Anticommutation bounds for the Kitaev–Ising model on a 12-site fragment of the honeycomb lattice

With Pauli matrices X, Y, Z on 12 sites, H is the sum of
−ZᵢZⱼ − 3XᵢXⱼ on i–j = 2–4, 3–6, 5–9, 10–11
−ZᵢZⱼ − 3YᵢYⱼ on i–j = 3–4, 5–6, 7–11, 8–9
−4ZᵢZⱼ on i–j = 1–3, 4–7, 6–10, 9–12
Bound its lowest eigenvalue E₀.

Bounds, including those on the stars' eigenvalues, are rounded outwards (lower ones down, upper ones up). Percentages come from the printed bounds.

The 20 terms alone give E₀ ≥ −8×1 − 8×3 − 4×4 = −48. If strings P anticommute in pairs, (Σ cP)² = Σ c². Split H into such groups, and add up their minima:
  −3X₂X₄ − 3Y₃Y₄ − 4Z₄Z₇ ≥ −√34
  −3X₃X₆ − 3Y₅Y₆ − 4Z₆Z₁₀ ≥ −√34
  −3X₅X₉ − 3Y₈Y₉ − 4Z₉Z₁₂ ≥ −√34
  −3X₁₀X₁₁ − 3Y₇Y₁₁ ≥ −√18
  the 9 terms left, one by one, ≥ −12
So E₀ ≥ −8×1 − 3×√34 − √18 − 4 ≥ −33.736.

Halving some terms between two groups does better:
  −1.5X₂X₄ − Z₃Z₄ ≥ −√3.25
  −1.5X₂X₄ − 1.5Y₃Y₄ − 2Z₄Z₇ ≥ −√8.5
  −Z₃Z₆ − 1.5Y₅Y₆ ≥ −√3.25
  −1.5X₃X₆ − 1.5Y₃Y₄ − 4Z₁Z₃ ≥ −√20.5
  −1.5X₃X₆ − 1.5Y₅Y₆ − 2Z₆Z₁₀ ≥ −√8.5
  −3X₅X₉ − 3Y₈Y₉ − 4Z₉Z₁₂ ≥ −√34
  −Z₁₀Z₁₁ − 1.5Y₇Y₁₁ ≥ −√3.25
  −1.5X₁₀X₁₁ − Z₇Z₁₁ ≥ −√3.25
  −1.5X₁₀X₁₁ − 2Z₆Z₁₀ ≥ −2.5
  −1.5Y₇Y₁₁ − 2Z₄Z₇ ≥ −2.5
  the 4 terms left, one by one, ≥ −4
So E₀ ≥ −4×1 − 4×√3.25 − 2×√8.5 − √20.5 − √34 − 2×2.5 ≥ −32.401.

Or split H into stars, each with half of each of one site's bonds. Their lowest eigenvalues are at least −2 for {1,2,8,12}, −3.779 for {3,4,6,9}, −2.68 for {5,11} and −3.001 for {7,10}, so E₀ ≥ −34.478.

From above, take a stabilizer state with Z₂Z₄ = Z₃Z₆ = Z₅Z₉ = Z₁₀Z₁₁ = Z₃Z₄ = Z₅Z₆ = Z₇Z₁₁ = Z₈Z₉ = Z₁Z₃ = Z₄Z₇ = Z₉Z₁₂ = +1. Then Z₆Z₁₀ = Z₃Z₆·Z₁₀Z₁₁·Z₃Z₄·Z₇Z₁₁·Z₄Z₇ = +1. The other 8 terms average 0, as each anticommutes with one of these (X₂X₄ with Z₃Z₄, X₃X₆ with Z₃Z₄, X₅X₉ with Z₅Z₆, X₁₀X₁₁ with Z₇Z₁₁, Y₃Y₄ with Z₂Z₄, Y₅Y₆ with Z₃Z₆, Y₇Y₁₁ with Z₁₀Z₁₁, Y₈Y₉ with Z₅Z₉). So E₀ ≤ −4×4 − 8×1 = −24.

A Lanczos vector on 4096 states certifies E₀ ≤ −29.78944. Relative to that upper bound, the groups are 8.8% off, the stars 16% and the stabilizer state 19%. A moment bound minimizes ⟨H⟩ requiring only ⟨O†O⟩ ≥ 0, for O in the span of 1 and:
  the 36 single Paulis (114 moments after symmetry): no gain over −48
  the 20 terms, knowing only which anticommute (Lovász): E₀ ≥ −31.470, 5.6% off
  the terms, with their true products (182 moments): E₀ ≥ −31.470, 5.6% off
  + all strings on a site or bond (646 moments, 0.2 s): E₀ ≥ −30.245, 1.5% off
  + products of touching terms (1235 moments, 0.7 s): E₀ ≥ −29.838, 0.16% off
  + products of any two terms (3786 moments, 19 s): E₀ ≥ −29.7899, 0.0015% off

Uncertified means of each type of term:
term | Lovász | last relaxation | a ground state
ZZ on 2–4, 3–6, 5–9, … | 0.825 | 0.811 | 0.811
XX | 0.520 | 0.441 | 0.441
ZZ on 3–4, 5–6, 7–11, … | 0.834 | 0.832 | 0.832
YY | 0.534 | 0.453 | 0.453
ZZ on 1–3, 4–7, 6–10, … | 0.761 | 0.782 | 0.782